Rotational levels of ¹²¹Sb³⁵Cl up to J = 80

For the ³Σ⁻ state of ¹²¹Sb³⁵Cl, with electron spin ignored, let ρ = r/(2.358 Å) > 0 be the scaled bond length and z = 1 − 1/ρ. At rotational quantum number J, in cm⁻¹,

H_J = 0.1118(−d²/dρ² + J(J + 1)/ρ²) + V, V = 308700z² − 424000z³ − 250000z⁴ − 910000z⁵ + 22000000z⁶.

The constant B = 0.1118 belongs to the reduced mass 27.124 u. V was fitted to CCSD(T)/def2-TZVPP energies from 2.15 to 2.68 Å (rms error 1 cm⁻¹ about its unrounded minimum) and made to keep a single well outside that range; the rounded numbers define H_J.

Bound the lowest eigenvalue E(J) for J ≤ 80, and the rotational constant B₀ = 0.1118⟨1/ρ²⟩ of the J = 0 state. All claims are about this model, not about experiment.

Bounds, including the coefficients of linear ones, the range of B₀'s percentage change and any figure marked "at least", are rounded outwards (lower ones down, upper ones up). Gaps and percentages come from the printed numbers.

By Sturm's theorem V ≥ 242100(z − 0.00023)² − 0.06 for all z < 1. The right side is Kratzer's potential, 242100/ρ² − 484088.6/ρ + 241988.6. Its 1/ρ² term joins the centrifugal one, leaving a Coulomb problem at any J. With g = 242100/0.1118 = 2165474.06 and n = ½ + √(g + (J + ½)²),

E(J) ≥ 242100·0.99977²·(1 − g/n²) − 0.06.

At J = 0, n = 1472.055066 and E ≥ 164.3; at J = 80, n = 1474.255173 and E ≥ 885.5. The curve 240000z², also under V and with its own g = 2146690.52, gives a lower bound β on the next level when n is raised by 1.

Trial functions ρ^p exp(−bρ) have rational moments. For J = 0 take p = 1662 and b = 1660, so that (3324 − k)⟨zᵏ⁺¹⟩ = (4 − 2k)⟨zᵏ⟩ + k⟨zᵏ⁻¹⟩ and ⟨z⟩ = 0.00120, ⟨z²⟩ = 0.000301657, ⟨z³⟩ = 7.245×10⁻⁷, ⟨z⁴⟩ = 2.72×10⁻⁷, ⟨z⁵⟩ = 5.45×10⁻¹⁰ and ⟨z⁶⟩ = 4.09×10⁻¹⁰. The kinetic energy is 0.1118·1660²/3323 = 92.7102 and ⟨V⟩ = 93.1216 − 0.3072 − 0.0680 − 0.0005 + 0.0090. The sum ε, rounded up below, is an upper bound, and with the variance σ² Temple's lower bound is ε − σ²/(β − ε).

J | Kratzer's bound | p | b | ε | σ² | β | Temple's bound
0 | 164.3 | 1662 | 1660 | 185.466 | 29.8 | 490.6 | 185.367
20 | 211.2 | 1659.3 | 1657 | 232.313 | 29.9 | 537.4 | 232.214
40 | 347.2 | 1658 | 1655 | 368.314 | 30.0 | 673.3 | 368.215
60 | 572.2 | 1654.2 | 1650 | 593.230 | 30.4 | 897.9 | 593.130
80 | 885.5 | 1653.9 | 1648 | 906.667 | 30.0 | 1210.7 | 906.567

At J = 80 the gap between the bounds, relative to the rotational energy 721.2, is 2.9% with Kratzer's curve (100 ms) and 0.014% with Temple's (50 ms, given β). Mixing in the powers ρ^(p−2) to ρ^(p+2) gives [906.639334, 906.639372], or 5.3×10⁻⁶% (4 ms, given β, p and b), and with ρ^(p−4) to ρ^(p+4) the gap is 1.4×10⁻⁷% (6 ms). Those nine functions give 185.437945 ≤ E(0) ≤ 185.437946, 232.285851 ≤ E(20) ≤ 232.285852, 368.286661 ≤ E(40) ≤ 368.286662, 593.202569 ≤ E(60) ≤ 593.202570 and 906.639366 ≤ E(80) ≤ 906.639367.

H_J is linear in λ = J(J + 1), so E is a minimum of linear functions and concave in λ. It lies above the chord from λ = 0 to 6480, and below the line given by the J = 0 trial function, whose ⟨1/ρ²⟩ is 3320²/(3324·3323). For all 81 values of J at once,

185.437 + 0.111296λ ≤ E(J) ≤ 185.466 + 0.111565λ.

At J = 40 (λ = 1640) this reads 367.96244 ≤ E ≤ 368.4326. The chord loses 0.32 there, against 21 for Kratzer's curve.

B₀ is the slope at λ = 0, so it lies between the slopes of the chords on either side. The operator is just as well defined for the unphysical λ = ±¼. Thirteen functions give E ≥ 185.4100552784 at λ = −¼, E ≤ 185.4379452000 at 0 and E ≥ 185.4658351163 at ¼, so 0.111559665 ≤ B₀ ≤ 0.111559687. Zero-point motion thus changes the rotational constant of ¹²¹Sb³⁵Cl by −0.2150% to −0.2149%. Dunham's first-order estimate, with ω = 2√(0.1118·308700) and a₁ = −424000/308700 − 2, is B + 3B²(1 + a₁)/ω = 0.111560462, too high by at least 7.7×10⁻⁷.

Concavity also makes the rigid rotor E(0) + B₀λ an upper bound. Its certified excess, beside the usual centrifugal estimate (0.1118²/308700)λ², is:

J | excess | estimate
20 | [0.007152, 0.007164] | 0.00714242
40 | [0.109133, 0.109172] | 0.108902
60 | [0.543748, 0.543832] | 0.54239
80 | [1.70520, 1.70536] | 1.70019

At J = 80 the estimate is too low by at least 0.0050.

Gaps and ratios use the printed bounds unless stated. Intermediate decimals and uncertified values are each rounded from full precision.